Delsarte–Yudin bounds for 63 particles on the sphere S² with the Riesz repulsion 1/r²

N = 63 classical particles lie on the unit sphere in ℝ³, and r is the chord between two. The energy E sums 1/r² over all 1953 pairs, and E₀ is its minimum.

Bounds are rounded outwards (lower ones down, upper ones up) after allowing for numerical error, which can move even a round value. Gaps come from the printed bounds, and shares of the gap are rounded so that they add up.

With t = x·y = 1 − r²/2, a pair has f(t) = 1/(2 − 2t). The zonal polynomials of S² are P₁ = t, P₂ = (3t² − 1)/2, P₃ = (5t³ − 3t)/2, P₄ = (35t⁴ − 30t² + 3)/8, P₅ = (63t⁵ − 70t³ + 15t)/8, P₆ = (231t⁶ − 315t⁴ + 105t² − 5)/16, P₇ = (429t⁷ − 693t⁵ + 315t³ − 35t)/16, … By the addition theorem, each structure factor S_k = 1 + (2/63) Σ_pairs P_k(t) is a sum of squares. For h = Σ c_k P_k,
E = 1984.5 c₀ − 31.5 h(1) + Σ_pairs (f − h) + 31.5 Σ_(k≥1) c_k S_k,
so E₀ ≥ 1984.5 c₀ − 31.5 h(1) if h ≤ f and c₁, c₂, … ≥ 0.

Where should h touch f? The uniform moments are ⟨t^j⟩ = 0, 1/3, 0, 1/5, 0, 1/7, 0, 1/9, 0, … If S₁ to S_m vanished, a particle's 62 partners would have Σ t^j = 63⟨t^j⟩ − 1 = −1, 20, −1, 58/5, −1, 8, −1, 6, −1, … up to j = m. Rule m, the Gauss or Radau quadrature for these sums, puts w partners at each root t of a polynomial. As f's derivatives are nonnegative, its Hermite interpolant there is an h ≤ f. Each has c_k ≥ 0, and proves E₀ ≥ 31.5 Σ w f. The last column is the rule's own 1 + Σ w P_(m+1)(t), which no real configuration can make negative. The table skips some m, and its entries are calculated from the unrounded t and w.
m | polynomial | t (w) | f(t) | lower bound | S_(m+1)
1 | 62t + 1 | −0.016 (62) | 0.4921 | 960 | −30
2 | (t + 1)(61t − 19) | −1 (15.49), 0.311 (46.51) | 0.2500, 0.7262 | 1185 | −33
3 | 59t² + 2t − 19 | −0.585 (30.96), 0.551 (31.04) | 0.3155, 1.113 | 1396 | −22
4 | (t + 1)(95t² − 34t − 19) | −1 (6.87), −0.303 (31.71), 0.661 (23.42) | 0.2500, 0.3838, 1.473 | 1524 | −24
7 | 1645t⁴ + 140t³ − 1350t² − 60t + 129 | −0.864 (10.71), −0.355 (20.08), 0.310 (20.12), 0.824 (11.09) | 0.2682, 0.3690, 0.7247, 2.844 | 1777 | −15
10 | (t + 1)(363t⁵ − 105t⁴ − 330t³ + 70t² + 55t − 5) | −1 (1.69), −0.810 (9.71), −0.412 (14.76), 0.085 (15.89), 0.553 (12.9), 0.874 (7.04) | 0.2500, 0.2763, 0.3540, 0.5467, 1.117, 3.956 | 1867.9 | −11
12 | (t + 1)(429t⁶ − 66t⁵ − 495t⁴ + 60t³ + 135t² − 10t − 5) | −1 (1.2), −0.864 (7.04), −0.568 (11.25), −0.172 (13.31), 0.250 (12.9), 0.623 (10.24), 0.884 (6.06) | 0.2500, 0.2683, 0.3188, 0.4266, 0.6671, 1.326, 4.327 | 1885.01 | −5.3
13 | 858t⁷ + 429t⁶ − 1188t⁵ − 495t⁴ + 450t³ + 135t² − 40t − 5 | −0.956 (3.55), −0.774 (7.76), −0.475 (10.85), −0.103 (12.32), 0.287 (11.92), 0.635 (9.68), 0.886 (5.92) | 0.2556, 0.2818, 0.3390, 0.4535, 0.7015, 1.369, 4.378 | 1886.76 | 1.0
At m = 14, the rule has a root outside (−1, 1). Rule 13 has S₁₅ = 15, S₁₆ = 0.45, S₁₇ = −5.7, S₁₈ = 1.3, S₁₉ = −0.90.

For an explicit h of degree 7, round the nodes to −0.9, −0.9, −0.4, −0.4, 0.3, 0.3, 0.8, 0.8 (doubled where h is tangent). Calculated unrounded and shown to 4 decimals, f's divided differences are
order 0: 0.2632, 0.2632, 0.3571, 0.3571, 0.7143, 0.7143, 2.5, 2.5
order 1: 0.1385, 0.188, 0.2551, 0.5102, 1.0204, 3.5714, 12.5
order 2: 0.0989, 0.1343, 0.3644, 0.7289, 5.102, 17.8571
order 3: 0.0707, 0.1918, 0.5206, 3.6443, 25.5102
order 4: 0.101, 0.274, 2.6031, 18.2216
order 5: 0.1442, 1.37, 13.0154
order 6: 0.7211, 6.8502
order 7: 3.6054
h = 0.2632 + 0.1385(t + 0.9) + 0.0989(t + 0.9)² + 0.0707(t + 0.9)²(t + 0.4) + 0.101(t + 0.9)²(t + 0.4)² + 0.1442(t + 0.9)²(t + 0.4)²(t − 0.3) + 0.7211(t + 0.9)²(t + 0.4)²(t − 0.3)² + 3.6054(t + 0.9)²(t + 0.4)²(t − 0.3)²(t − 0.8)
= 0.4731 + 0.5254t + 1.0171t² + 0.3897t³ − 2.5959t⁴ − 0.7932t⁵ + 5.0475t⁶ + 3.6054t⁷
= 1.014 + 1.6211 P₁ + 1.5983 P₂ + 1.3329 P₃ + 0.9799 P₄ + 0.6388 P₅ + 0.3496 P₆ + 0.1345 P₇.
Here f − h = (t + 0.9)²(t + 0.4)²(t − 0.3)²(t − 0.8)² f⁽⁸⁾(ξ)/40320 ≥ 0, h(1) = 7.669 and E₀ ≥ 1770.

Rule 13 violates S₁₇ ≥ 0. Linear programs go further, with h ≤ f proved in interval arithmetic.
degree | k > 13 held at S_k ≈ 0 | nearest shells t (w) with w ≥ 0.01, uncertified | lower bound | next S_k ≤ −0.002 (k ≤ 36) | seconds
17 | 17 | 0.299 (11.38), 0.637 (9.54), 0.886 (5.9) | 1886.99 | S₁₈ = −3.7 | 0.1
18 | 16, 17, 18 | 0.308 (10.78), 0.638 (9.46), 0.886 (5.89) | 1887.08 | S₁₉ = −6.4 | 0.1
19 | 16, 17, 18, 19 | 0.36 (7.01), 0.643 (9.12), 0.886 (5.86) | 1887.37 | S₂₀ = −4.2 | 0.1
20 | 16, 17, 18, 19, 20 | 0.416 (4.52), 0.647 (8.74), 0.887 (5.84) | 1887.55 | S₂₁ = −6.1 | 0.1
36 | 16, 17, 18, 19, 20, 21, 22, 23, 24, 27, 28, 32, 33, 34, 35, 36 | 0.575 (5.24), 0.677 (5.17), 0.887 (5.75) | 1888.10 | – | 0.1

The best of 1000 numerical descents has, numerically, the point group D3, 11 kinds of site and the Delaunay coordinations 5 (×12), 6 (×51), with t from −0.999 to 0.904. Its verified energy gives 1888.10 ≤ E₀ ≤ 1891.64. Relative to the upper bound, the gap is 49% at degree 1, 37% at 2, 26% at 3, 19% at 4, 6.1% at 7, 1.3% at 10, 0.35% at 12, 0.26% at 13, 0.25% at 17, 0.24% at 18, 0.23% at 19, 0.22% at 20 and 0.19% at 36.

Of the remaining gap of 3.54, Σ (f − h) supplies 47.2% (all shares are uncertified, and from unrounded values). Here the trial's pairs are assigned to the relaxed optimum's nearest shell in t, for the first 7 of 16:
r | partners, relaxed | partners, trial | share of gap
0.475 | 5.75 | 5.81 | 42.6%
0.804 | 5.17 | 5.14 | 3.9%
0.921 | 5.24 | 5.71 | 0.5%
1.181 | 8.62 | 7.62 | 0.1%
1.302 | 3.05 | 3.43 | under 0.1%
1.342 | 1.59 | 2.38 | under 0.1%
1.490 | 7.10 | 4.67 | under 0.1%
The S_k supply 52.8%, with 21.5% from those that the next table leaves out. Forbidding P_k at degree 36 adds the last column to the relative gap. A 0 means zero within the solvers' tolerance.
k | c_k | relaxed S_k | trial S_k | share of gap | loss
1 | 2.12 | 0 | 0 | 0% | 68%
2 | 2.35 | 0 | 7.8×10⁻⁵ | 0.2% | 45%
9 | 0.451 | 0 | 0.013 | 5.3% | 2.9%
11 | 0.139 | 0 | 0.0024 | 0.3% | 0.90%
12 | 0.0581 | 0 | 0.025 | 1.3% | 0.36%
13 | 0.0157 | 0 | 0.80 | 11.3% | 0.076%
14 | 0 | 4.7 | 5.3 | 0% | 0
15 | 0 | 7.8 | 4.9 | 0% | 0
16 | 0.00652 | 0 | 0.66 | 3.9% | 0.010%
18 | 0.0172 | 0 | 0.59 | 9.0% | 0.031%

No slack term can exceed the gap, so a ground state has every r ≥ 0.27 (by interval bounds on the last f − h; the trial's least is 0.438) and S₁ ≤ 3.54/(31.5c₁) ≤ 0.054, or |Σx| ≤ 1.9.